Borromean windows of AABC and its parts, in barrier-ringed wells

Particles move in the three-dimensional continuum at zero total momentum, with H = Σkᵢpᵢ² + gΣxᵢⱼ v(rᵢⱼ), p = −i∇ and v(r) = −exp(−r²) + 0.05 exp(−(r/4)²). Here k = ħ²/2m is 1/4 for A, 1 for B and 1/4 for C, and x is 0.2 for AA, 1 for AB, 0.28 for AC and 1 for BC. Like particles are bosons. For AAB, AAC, ABC and AABC, numbered as written, bound the critical g above which H has negative spectrum. Which can be bound while none of their parts is?

Bounds are rounded outwards (lower ones down, upper ones up), which can only narrow a proved window. The table's ratios come from the printed bounds, and are also rounded outwards.

Counting nodes at zero energy shows that p² + gv first binds at g₀ ∈ [3.8762, 3.8763]. So a pair binds at g₀(kᵢ + kⱼ)/x, which is in [9.690, 9.691] for AA, [4.845, 4.846] for AB, [6.921, 6.922] for AC and [4.845, 4.846] for BC.
If the kinetic energy T is at least Σaᵢⱼpᵢⱼ², with each pᵢⱼ conjugate to rᵢⱼ, then H ≥ 0 for g ≤ g₀ min(a/x). The naive shares (kᵢ + kⱼ)/(number of bodies − 1) drop each pair's overall motion, and Hall and Post's (kᵢ + kⱼ)(mᵢ + mⱼ)/Σm do not. Better still, take a simplex with squared edges Dᵢⱼ, put (Dⱼₗ − Dᵢₗ)/2Dᵢⱼ of each spectator's pₗ into pᵢⱼ, match T whenever pᵢ = −pⱼ and the rest vanish, and tune D until a is nearly proportional to x. Shares and their equations are exact rationals, used unrounded, and decimals of a/x are rounded down. In the other direction, a trial state has negative energy above g = ⟨T⟩/⟨−Σxv⟩.

AAB. For AA and AB, the naive a/x = (5/4, 5/8) gives 2.422, and Hall and Post's (20/9, 25/36) gives 2.691. Edges D₁₂ = 21 and D₁₃ = 25 give p₁₂ = (p₁ − p₂)/2 and p₁₃ = (p₁ − p₃)/2 + (2/25)p₂. Matching needs
a₁₂ + 0.3528 a₁₃ = 0.5
(1/4) a₁₂ + 1.3364 a₁₃ = 1.25
so T ≈ 0.1820 p₁₂² + 0.9013 (p₁₃² + p₂₃²). Now a/x ≥ (0.9101, 0.9012), and nothing binds up to 3.493.

AAC. For AA and AC, the naive a/x = (5/4, 25/28) gives 3.460, and Hall and Post's (5/3, 25/21) gives 4.614. Edges D₁₂ = 25 and D₁₃ = 22 give p₁₂ = (p₁ − p₂)/2 and p₁₃ = (p₁ − p₃)/2 − (3/44)p₂. Matching needs
a₁₂ + (625/968) a₁₃ = 1/2
(1/4) a₁₂ + (2297/1936) a₁₃ = 1/2
so T = (349/1323) p₁₂² + (484/1323) (p₁₃² + p₂₃²). Now a/x ≥ (1.318, 1.306), and nothing binds up to 5.062.

ABC. For AB, AC and BC, the naive a/x = (5/8, 25/28, 5/8) gives 2.422, and Hall and Post's (25/36, 1.587, 25/36) gives 2.691. Edges D₁₂ = 22, D₁₃ = 17 and D₂₃ = 22 give p₁₂ = (p₁ − p₂)/2 + (5/44)p₃, p₁₃ = (p₁ − p₃)/2 and p₂₃ = (p₂ − p₃)/2 − (5/44)p₁. Matching needs
a₁₂ + (1/4) a₁₃ + 0.3765 a₂₃ ≈ 1.25
0.1493 a₁₂ + a₁₃ + 0.1493 a₂₃ ≈ 0.5
0.3765 a₁₂ + (1/4) a₁₃ + a₂₃ ≈ 1.25
so T ≈ 0.8641 p₁₂² + 0.2420 p₁₃² + 0.8641 p₂₃². Now a/x ≥ (0.8641, 0.8643, 0.8641), and nothing binds up to 3.349.

AABC. For AA, AB, AC and BC, the naive a/x = (5/6, 5/12, 25/42, 5/12) gives 1.615, and Hall and Post's (20/13, 0.4807, 1.098, 0.4807) gives 1.863. Edges D₁₂ = 70, D₁₃ = 82, D₁₄ = 66 and D₃₄ = 80 give p₁₂ = (p₁ − p₂)/2, p₁₃ = (p₁ − p₃)/2 + (3/41)p₂ + (7/82)p₄, p₁₄ = (p₁ − p₄)/2 − (1/33)p₂ − (1/66)p₃ and p₃₄ = (p₃ − p₄)/2 − (1/10)(p₁ + p₂). Matching needs
a₁₂ + 0.3644 a₁₃ + 0.5624 a₁₄ ≈ 0.5
(1/4) a₁₂ + 1.3285 a₁₃ + 0.2656 a₁₄ + (9/25) a₃₄ ≈ 1.25
(1/4) a₁₂ + 0.1721 a₁₃ + 1.2206 a₁₄ + (4/25) a₃₄ ≈ 0.5
0.6853 a₁₃ + 0.4702 a₁₄ + a₃₄ ≈ 1.25
so T ≈ 0.1396 p₁₂² + 0.6900 (p₁₃² + p₂₃²) + 0.1939 (p₁₄² + p₂₄²) + 0.6860 p₃₄². Now a/x ≥ (0.6978, 0.6899, 0.6923, 0.6860), and nothing binds up to 2.659.

Sums of correlated Gaussians (their number and time in brackets) give upper bounds. The last column is the critical g relative to the g at which one of the cluster's pairs first binds, so it is at most 1.
cluster | critical g ≥ | ≤, small basis | ≤, large basis | ratio
AAB | 3.493 | 3.833 (8, 0.1 s) | 3.831 (32, 1.1 s) | [0.720, 0.791]
AAC | 5.062 | 5.576 (8, 0.1 s) | 5.573 (32, 1.2 s) | [0.731, 0.806]
ABC | 3.349 | 3.687 (8, 0.1 s) | 3.680 (32, 0.7 s) | [0.691, 0.760]
AABC | 2.659 | 3.024 (10, 0.3 s) | 3.020 (48, 4.5 s) | [0.548, 0.624]
AAB is bound with no bound part for 3.831 < g ≤ 4.845. AAC is bound with no bound part for 5.573 < g ≤ 6.921. ABC is bound with no bound part for 3.680 < g ≤ 4.845. AABC is bound with no bound part for 3.020 < g ≤ 3.349.